A sum of squares for the transverse-field Ising model on an open ladder of three rungs

Each site has a spin ½ with Pauli matrices X, Y, Z, and a string is a product of these. Enclose the lowest eigenvalue E₀ of
  (a) H = 2Z₁Z₂ + 2Z₁Z₃ + 2Z₂Z₄ + 2Z₃Z₄ + 2Z₃Z₅ + 2Z₄Z₆ + 2Z₅Z₆ − 3X₁ − 3X₂ − 3X₃ − 3X₄ − 3X₅ − 3X₆
  (b) H = −Z₁Z₂ − 4Z₁Z₃ − 4Z₂Z₄ − Z₃Z₄ − 4Z₃Z₅ − 4Z₄Z₆ − Z₅Z₆ − 5X₁ − 5X₂ − 2X₃ − 2X₄ − 5X₅ − 5X₆

Bounds are rounded outwards (lower ones down, upper ones up). Unless stated otherwise, percentages come from the rounded numbers as printed.

(a) Giving each term its own lowest eigenvalue, E₀ ≥ −32. The aim is to write the energy as a constant plus squares A†A, whose means cannot be negative. H is unchanged by the site permutations (1 5)(2 6) and (1 2)(3 4)(5 6). Average the ground state over the group that these generate, and write ≃ between operators that then have equal means. Then H ≃ 4Z₁Z₂ + 8Z₁Z₃ + 2Z₃Z₄ − 12X₁ − 6X₃. In A†A, two strings with real coefficients leave a cross term only if they commute, and a relative factor i reverses that. Take
  A₁ = 3 − Z₃Z₄ + 8Z₄Z₆ − 6iZ₄Y₆ + 2Z₄Z₅
    A₁†A₁ = 114 − 6Z₃Z₄ + 48Z₄Z₆ + 12Z₄Z₅ − 16Z₃Z₆ − 4Z₃Z₅ − 96X₆ + 32Z₅Z₆ ≃ 114 − 6Z₃Z₄ + 44Z₁Z₃ − 4Z₁Z₄ − 96X₁ + 32Z₁Z₂
  A₂ = 6 + 2Z₃Z₄ + 2Z₃Z₅ − 5X₃
    A₂² = 69 + 24Z₃Z₄ + 24Z₃Z₅ − 60X₃ + 8Z₄Z₅ ≃ 69 + 24Z₃Z₄ + 24Z₁Z₃ − 60X₃ + 8Z₁Z₄
Let W = 5A₁†A₁ + 4A₂², and compare it with the energy term by term:
operator | coefficient in W | in 40H
Z₁Z₂ | 5·32 = 160 | 160
Z₁Z₃ | 5·44 + 4·24 = 316 | 320
Z₃Z₄ | 5·(−6) + 4·24 = 66 | 80
X₁ | 5·(−96) = −480 | −480
X₃ | 4·(−60) = −240 | −240
Z₁Z₄ | 5·(−4) + 4·8 = 12 | 0
1 | 5·114 + 4·69 = 846 | 0
So 40H ≃ W − 846 + 4Z₁Z₃ + 14Z₃Z₄ − 12Z₁Z₄. As ⟨W⟩ ≥ 0 and no string's mean exceeds 1 in size, E₀ ≥ (−846 − 4 − 14 − 12)/40 = −219/10 = −21.9.

For an upper bound, take these blocks side by side (unnormalized, with Z = 1 on ↑):
  2|↑↑⟩ + 5|↑↓⟩ + |↓↑⟩ + 2|↓↓⟩ on sites 1 and 2, with ⟨X₁⟩ = ⟨Z₁⟩ = ⟨X₂⟩ = 12/17, ⟨Z₂⟩ = −12/17, ⟨Z₁Z₂⟩ = −9/17
  2|↑↑⟩ + |↑↓⟩ + 6|↓↑⟩ + 2|↓↓⟩ on sites 3 and 4, with ⟨X₃⟩ = ⟨X₄⟩ = 28/45, ⟨Z₃⟩ = −7/9, ⟨Z₄⟩ = 7/9, ⟨Z₃Z₄⟩ = −29/45
  3|↑↑⟩ + 7|↑↓⟩ + 2|↓↑⟩ + 3|↓↓⟩ on sites 5 and 6, with ⟨X₅⟩ = ⟨X₆⟩ = 54/71, ⟨Z₅⟩ = 45/71, ⟨Z₆⟩ = −45/71, ⟨Z₅Z₆⟩ = −35/71
A term's mean is the product of its parts' means in the blocks. This gives ⟨H⟩ = 2·(−9/17) + 2·(12/17)·(−7/9) + 2·(−12/17)·(7/9) + 2·(−29/45) + 2·(−7/9)·(45/71) + 2·(7/9)·(−45/71) + 2·(−35/71) − 3·(12/17) − 3·(12/17) − 3·(28/45) − 3·(28/45) − 3·(54/71) − 3·(54/71) ≤ −20.0335.

Hence −21.9 ≤ E₀ ≤ −20.0335, a gap of 9.3% of the trial energy's depth below the spectrum's mean (at 0). Numerically (uncertified) E₀ ≈ −20.8677, so the lower bound has 55% of the slack. Of the unrounded lower bound's slack in the ground state, in shares rounded to add up, the squares in turn hold 22%, 40%, and the leftover terms 38%.

(b) Term by term, E₀ ≥ −43. Average as before. Then H ≃ −2Z₁Z₂ − 16Z₁Z₃ − Z₃Z₄ − 20X₁ − 4X₃. Take
  A₁ = 16 − 9Z₃Z₅ − Z₅Z₆ − 2X₃ − 12X₅ − Z₄Z₅
    A₁² = 487 − 288Z₃Z₅ − 32Z₅Z₆ − 64X₃ − 384X₅ − 32Z₄Z₅ + 18Z₃Z₆ + 18Z₃Z₄ + 4X₃Z₅Z₆ + 2Z₄Z₆ + 48X₃X₅ + 4X₃Z₄Z₅ ≃ 487 − 286Z₁Z₃ − 32Z₁Z₂ − 64X₃ − 384X₁ − 14Z₁Z₄ + 18Z₃Z₄ + 4Z₁Z₂X₃ + 48X₁X₃ + 4Z₁X₃Z₄
  A₂ = 3X₂ − 4X₄ − 2iZ₃Y₄ − 2iY₄Z₆
    A₂†A₂ = 33 − 24X₂X₄ − 16Z₃Z₄ − 16Z₄Z₆ + 8Z₃Z₆ ≃ 33 − 24X₁X₃ − 16Z₃Z₄ − 16Z₁Z₃ + 8Z₁Z₄
Let W = A₁² + 2A₂†A₂:
operator | in W | in 20H
Z₁Z₂ | −32 | −40
Z₁Z₃ | −286 + 2·(−16) = −318 | −320
Z₃Z₄ | 18 + 2·(−16) = −14 | −20
X₁ | −384 | −400
X₃ | −64 | −80
Z₁Z₄ | −14 + 2·8 = 2 | 0
Z₁Z₂X₃ | 4 | 0
X₁X₃ | 48 + 2·(−24) = 0 | 0
Z₁X₃Z₄ | 4 | 0
1 | 487 + 2·33 = 553 | 0
So 20H ≃ W − 553 − 8Z₁Z₂ − 2Z₁Z₃ − 6Z₃Z₄ − 16X₁ − 16X₃ − 2Z₁Z₄ − 4Z₁Z₂X₃ − 4Z₁X₃Z₄. Thus E₀ ≥ (−553 − 8 − 2 − 6 − 16 − 16 − 2 − 4 − 4)/20 = −30.55.

For an upper bound, take these blocks side by side:
  |↑↑↑⟩ + |↑↑↓⟩ + |↑↓↑⟩ + 2|↑↓↓⟩ + |↓↑↑⟩ + |↓↑↓⟩ + 2|↓↓↑⟩ + 4|↓↓↓⟩ on sites 1, 3 and 5, with ⟨X₁⟩ = ⟨X₅⟩ = 24/29, ⟨Z₁⟩ = ⟨Z₅⟩ = −15/29, ⟨X₃⟩ = 18/29, ⟨Z₃⟩ = −21/29, ⟨Z₁Z₃⟩ = ⟨Z₃Z₅⟩ = 15/29
  |↑↑↑⟩ + |↑↑↓⟩ + |↑↓↑⟩ + 2|↑↓↓⟩ + |↓↑↑⟩ + |↓↑↓⟩ + 2|↓↓↑⟩ + 4|↓↓↓⟩ on sites 2, 4 and 6, with ⟨X₂⟩ = ⟨X₆⟩ = 24/29, ⟨Z₂⟩ = ⟨Z₆⟩ = −15/29, ⟨X₄⟩ = 18/29, ⟨Z₄⟩ = −21/29, ⟨Z₂Z₄⟩ = ⟨Z₄Z₆⟩ = 15/29
This gives ⟨H⟩ = −(−15/29)·(−15/29) − 4·(15/29) − 4·(15/29) − (−21/29)·(−21/29) − 4·(15/29) − 4·(15/29) − (−15/29)·(−15/29) − 5·(24/29) − 5·(24/29) − 2·(18/29) − 2·(18/29) − 5·(24/29) − 5·(24/29) ≤ −28.3697.

Hence −30.55 ≤ E₀ ≤ −28.3697, a gap of 7.7% of the trial energy's depth below the spectrum's mean (at 0). Numerically E₀ ≈ −28.9905, so the lower bound has 72% of the slack. The squares hold 6%, 9%, and the leftover terms 85%.